Choosing moments to bound the energy of a seven-site cluster with 12 bonds in the Hubbard model

The seven sites have one orbital each, and the 12 bonds are 1–2–3–4–5, 1–4, 1–5, 1–6, 2–5, 2–7, 3–5, 3–7 and 4–6. The Hamiltonian is H = −t Σ hᵢⱼ + U Σ nᵢ↑nᵢ↓, where hᵢⱼ = Σσ (c†ᵢσ cⱼσ + h.c.) hops along a bond. Here t = 1 and U = 3, so energies are in units of t.

E₀ is the lowest energy of this finite lattice model with eight electrons. Which of 10 families of constraints raise a lower bound on it most cheaply?

Bounds are rounded outwards (lower ones down, upper ones up), and in the table of candidates, shares between 1.5% and 2% are rounded down. Unless stated otherwise, gaps and percentages come from the printed numbers.

The one-electron levels are −3.646, −1.414, 0 (twice), 1.414, 1.646 and 2, so eight free electrons close a shell below a gap of 1.414, at a total of −10.12. With the interaction, the best determinant found, which breaks spin symmetry with |n↑ − n↓| up to 0.34, gives E₀ ≤ −3.2579, and a Lanczos vector of spin 0 over 1225 determinants gives E₀ ≤ −4.1149. Their difference, 0.8570, serves as the correlation energy.

A ground state makes the matrix ⟨A†B⟩ positive semidefinite for A, B in any list of operators, and has ⟨A†(Σnᵢ − 8)⟩ = 0, so the least ⟨H⟩ under these conditions is a lower bound. The first list has 1, cᵢσ, nᵢ, nᵢ↑nᵢ↓, cᵢ↑cᵢ↓, the spins Sᵢ and their adjoints. Averaging over spin rotations and the four permutations of the sites that preserve H leaves 58 unknown moments, and the bound is −7.1200. No state has the optimal moments found. They make site 1 empty, single and double with probabilities p₀ = 0.000, p₁ = 0.906 and p₂ = 0.094, for which Cauchy–Schwarz limits √(⟨h₁₂⟩² + ⟨h₁₄⟩² + ⟨h₁₅⟩² + ⟨h₁₆⟩²) to √(8p₁)(√p₀ + √p₂) = 0.83, yet they have √(1.189² + 0.189² + 0.756² + 1.085²) = 1.79.

At site 1 the equations of motion are
  [c₁↑, H] = −c₂↑ − c₄↑ − c₅↑ − c₆↑ + 3n₁↓c₁↑,
  [n₁↓c₁↑, H] = 3n₁↓c₁↑ − (n₁↓c₂↑ − S⁻₁c₂↓ + c†₂↓c₁↑c₁↓) − (n₁↓c₄↑ − S⁻₁c₄↓ + c†₄↓c₁↑c₁↓) − (n₁↓c₅↑ − S⁻₁c₅↓ + c†₅↓c₁↑c₁↓) − (n₁↓c₆↑ − S⁻₁c₆↓ + c†₆↓c₁↑c₁↓).
They suggest some of these 10 candidates, each taken together with adjoints, spin-rotated images and i ↔ j:
- Hubbard operators: nᵢ↓cᵢ↑ on the 7 sites
- bond hops: c†ᵢσ cⱼσ′ on the 12 bonds
- bond pairs: cᵢσ cⱼσ′ on the 12 bonds
- spin-dressed electrons: Sᶻᵢcⱼ↑ + S⁻ᵢcⱼ↓ on the 12 bonds
- pair-dressed holes: c†ⱼ↓cᵢ↑cᵢ↓ on the 12 bonds
- exchange operators: Sᵢ·Sⱼ on the 12 bonds
- spin-dressed Hubbard operators: Sᶻᵢ(nⱼ↓ − ½)cⱼ↑ + S⁻ᵢ(nⱼ↑ − ½)cⱼ↓ on the 12 bonds
- distant pair dressings: c†ₖ↓cᵢ↑cᵢ↓ on the 8 pairs i, k two bonds apart
- distant pairs: cᵢσ cₖσ′ on the 8 pairs i, k two bonds apart
- two-site density matrices: ρ ⪰ 0 on the 12 bonds

Each round tries every candidate left. The table gives the share of the remaining gap that it closes, and in brackets the moments that it adds. Of those that close at least 2% and a third of the round's largest share, the best per added moment is kept. A row ends when its family is kept. We stop after six rounds. Figures for sets whose bounds aren't printed use unrounded values.

candidate | round 1 | round 2 | round 3 | round 4 | round 5 | round 6
Hubbard operators | 81% (20)
bond hops | 78% (114) | 11% (108) | 4% (85) | 6% (85)
bond pairs | 32% (65) | 0% (59) | 0% (49) | 0% (49) | 2% (23) | 7% (16)
spin-dressed electrons | 0% (108) | 65% (119)
pair-dressed holes | 34% (98) | 8% (122) | 20% (179) | 13% (260) | 22% (240)
exchange operators | 0% (49) | 0% (49) | <0.1% (43) | 1.5% (33) | 1% (51) | 1% (51)
spin-dressed Hubbard operators | 0% (122) | 16% (119) | 38% (173)
distant pair dressings | 17% (56) | 5% (72) | 4% (125) | 7% (174) | 13% (168) | 22% (185)
distant pairs | 3% (36) | 0% (31) | 0% (31) | 0% (31) | 0.3% (11) | 0.4% (5)
two-site density matrices | 22% (10) | 1% (0) | 0.1% (0) | 4% (0) | 0.5% (0) | 1% (0)

round | added | moments | largest block | seconds for the kept set | E₀ ≥ | gap/correlation energy
1 | Hubbard operators | 78 | 6 | 0.04 | −4.6879 | 67%
2 | spin-dressed electrons | 197 | 12 | 0.2 | −4.3134 | 23%
3 | spin-dressed Hubbard operators | 370 | 18 | 0.3 | −4.2375 | 14%
4 | bond hops | 455 | 18 | 0.4 | −4.2297 | 13%
5 | pair-dressed holes | 695 | 24 | 0.9 | −4.2040 | 10%
6 | distant pair dressings | 880 | 29 | 1.4 | −4.1844 | 8.1%

The spin-dressed electrons work together with the Hubbard operators: they raise the bound by under 0.001 in round 1, but by 0.3745 in round 2. Once the Hubbard operators are in, the gain from bond hops falls from 2.331 to 0.064. Leaving one family out of the final set multiplies its gap by 5.1 (Hubbard operators), 5.0 (spin-dressed electrons), 1.56 (spin-dressed Hubbard operators), 1.14 (bond hops), 1.43 (pair-dressed holes) and 1.28 (distant pair dressings).

Here are some uncertified moments of the optima found, beside the symmetry-averaged trial state's. Spin correlations are left out where the energy needn't fix them yet.

moment | round 1 | round 2 | round 6 | trial state
⟨n₁⟩ | 1.149 | 1.125 | 1.125 | 1.123
⟨n₅⟩ | 1.097 | 1.142 | 1.149 | 1.160
⟨n₆⟩ | 1.154 | 1.178 | 1.175 | 1.175
⟨n₁↑n₁↓⟩ | 0.220 | 0.228 | 0.235 | 0.240
⟨n₅↑n₅↓⟩ | 0.162 | 0.231 | 0.241 | 0.255
⟨n₆↑n₆↓⟩ | 0.200 | 0.244 | 0.249 | 0.256
⟨h₁₂⟩ | 0.927 | 1.019 | 1.042 | 1.069
⟨h₁₄⟩ | 0.373 | 0.291 | 0.268 | 0.249
⟨h₁₅⟩ | 0.646 | 0.664 | 0.657 | 0.653
⟨h₁₆⟩ | 0.958 | 0.982 | 0.994 | 1.011
⟨S₁·S₂⟩ | – | −0.205 | −0.197 | −0.201
⟨S₁·S₄⟩ | – | 0.011 | 0.024 | 0.032
⟨S₁·S₅⟩ | – | −0.062 | −0.051 | −0.042
⟨S₁·S₆⟩ | – | −0.180 | −0.179 | −0.178

With the multipliers checked in interval arithmetic, the families kept give −4.1844 ≤ E₀ ≤ −4.1149. For other values of U, here is the bracket with the first list and Hubbard operators, and the share of it that one more family closes.

U | −8 | −2 | 1 | 2 | 4 | 8 | 16
E₀ ≤ | −35.119 | −15.157 | −7.925 | −5.927 | −2.468 | 2.987 | 11.918
E₀ ≥ | −36.098 | −15.458 | −8.010 | −6.225 | −3.312 | 1.465 | 9.986
bond hops | 2% | 1% | 1% | 4% | 15% | 14% | 9%
bond pairs | 0% | 0% | 0% | 0% | 0% | 0% | 0%
spin-dressed electrons | 15% | 38% | 63% | 64% | 66% | 67% | 68%
pair-dressed holes | 22% | 20% | 13% | 10% | 7% | 4% | 2%
exchange operators | 0% | 0% | 0% | 0% | 0% | 0% | 0%
spin-dressed Hubbard operators | 10% | 12% | 12% | 14% | 18% | 29% | 42%
distant pair dressings | 4% | 7% | 5% | 5% | 4% | 3% | 2%
distant pairs | 0% | 0% | 0% | 0% | 0% | 0% | 0%
two-site density matrices | 0.1% | 0% | 0% | <0.1% | 8% | 29% | 48%